Vibrational levels v = 0 to 5 of ²⁷Al³¹P⁻

The ²Σ⁺ state of ²⁷Al³¹P⁻, not rotating and with electron spin ignored, is modelled in cm⁻¹ on the whole line by

H = −2.63 d²/dx² + V, V = 27500y² + 800y³ + 100y⁴ + 1300y⁵ + 3300y⁶, y = 1 − e⁻ˣ < 1.

Here x = 1.5(r − 2.136) for a bond length r in Å, and the reduced mass 14.42 u gives the kinetic coefficient K = 2.63. V was fitted to B3LYP/def2-TZVPPD energies from 1.90 to 2.50 Å (rms error 0.4 cm⁻¹ about its unrounded minimum) and made to keep a single well outside that range; the rounded numbers define H.

Enclose the eigenvalues E₀ < … < E₅. Could a single Morse curve have these 6 levels? All claims are about this model, not about experiment.

Bounds, including derived ones and any figure marked "at least", are rounded outwards (lower ones down, upper ones up). Unless stated otherwise, widths and differences come from the printed numbers.

A lower bound on E₅ from a trial function needs one on E₆ first. The Morse curve M = 27400(y + 0.002)² − 12 lies under V, since V − M ≈ 11.89 − 109.6y + 100y² + 800y³ + 100y⁴ + 1300y⁵ + 3300y⁶ is never negative for y ≤ 1 (Sturm's theorem). Its levels, 537.9611(v + ½) − 2.63(v + ½)² − 12, are lower bounds by the min–max principle: E₀ ≥ 256.3, E₁ ≥ 789.0, E₂ ≥ 1316.4, E₃ ≥ 1838.6, E₄ ≥ 2355.5, E₅ ≥ 2867.2 and E₆ ≥ 3373.6.

As trial functions take φ_v = exp(−(102 − v)x − 102.4e⁻ˣ) L_v^(204 − 2v)(204.8e⁻ˣ), with L a Laguerre polynomial. They are the eigenfunctions of a Morse curve close to 27578(y + 0.000977)², and their mean energies ε and variances σ² are rational. Kato's inequalities, ε − σ²/(β − ε) ≤ E_v ≤ ε + σ²/(ε − α) for E_(v−1) ≤ α < ε < β ≤ E_(v+1), pass each level's best bound so far to its neighbour. Going down, the first step is 2884.1543 − 61.517/(3373.6 − 2884.1543) for E₅. Going up from E₀ ≤ 268.322, the first step is 801.2025 + 19.93/532.8805 for E₁.

v | ε | σ² | lower | upper
0 | 268.3218 | 9.273 | 268.304 | 268.322
1 | 801.2025 | 19.93 | 801.164 | 801.240
2 | 1329.1690 | 19.47 | 1329.131 | 1329.206
3 | 1852.2794 | 17.89 | 1852.244 | 1852.314
4 | 2370.5897 | 27.15 | 2370.536 | 2370.643
5 | 2884.1543 | 61.517 | 2884.028 | 2884.275

Lehmann's method uses all functions at once: if (H − λ)(H − 3373.6) is negative on a j-dimensional space, at least j levels lie between λ and 3373.6, and as at most 6 lie below that, E_(6−j) > λ. Take exp(−(97 + k)x − 102.4e⁻ˣ) for k = 0, …, N − 1, which span φ₀ to φ₅ at N = 6. With Ritz values from above, the widths, in parts per million of the fundamental (532.9 cm⁻¹), are as follows. The first row is the table above, and the others are taken before rounding. Only the first row's time includes optimizing the exponents.

functions | E₀ | E₁ | E₂ | E₃ | E₄ | E₅ | time
one each | 34 | 140 | 140 | 130 | 200 | 460 | 600 ms
N = 6 | <0.001 | 0.033 | 0.93 | 16 | 41 | 200 | 7 ms
N = 10 | <0.001 | <0.001 | <0.001 | <0.001 | 0.018 | 1.9 | 8 ms
N = 14 | <0.001 | <0.001 | <0.001 | <0.001 | <0.001 | <0.001 | 10 ms

For v = 2 and 3, ε is provably below E_v (by up to 0.0043), so the mean alone would have been a false upper bound. The best of these enclosures for ²⁷Al³¹P⁻, rounded outwards, are:

v | E_v | E_v − 2E_(v−1) + E_(v−2)
0 | [268.30524, 268.30525] | –
1 | [801.20053, 801.20054] | –
2 | [1329.17334, 1329.17335] | [−4.92250, −4.92246]
3 | [1852.27959, 1852.27960] | [−4.86658, −4.86654]
4 | [2370.57299, 2370.57300] | [−4.81287, −4.81283]
5 | [2884.10499, 2884.10500] | [−4.76142, −4.76138]

A Morse spectrum has equal second differences, so these levels are not one. Extrapolating it from the lowest three gives 10E₂ − 15E₁ + 6E₀ for v = 5. That lies in [2883.55674, 2883.55705], and is too low by at least 0.54 cm⁻¹.

Gaps and ratios use the printed bounds unless stated. Intermediate decimals and uncertified values are each rounded from full precision.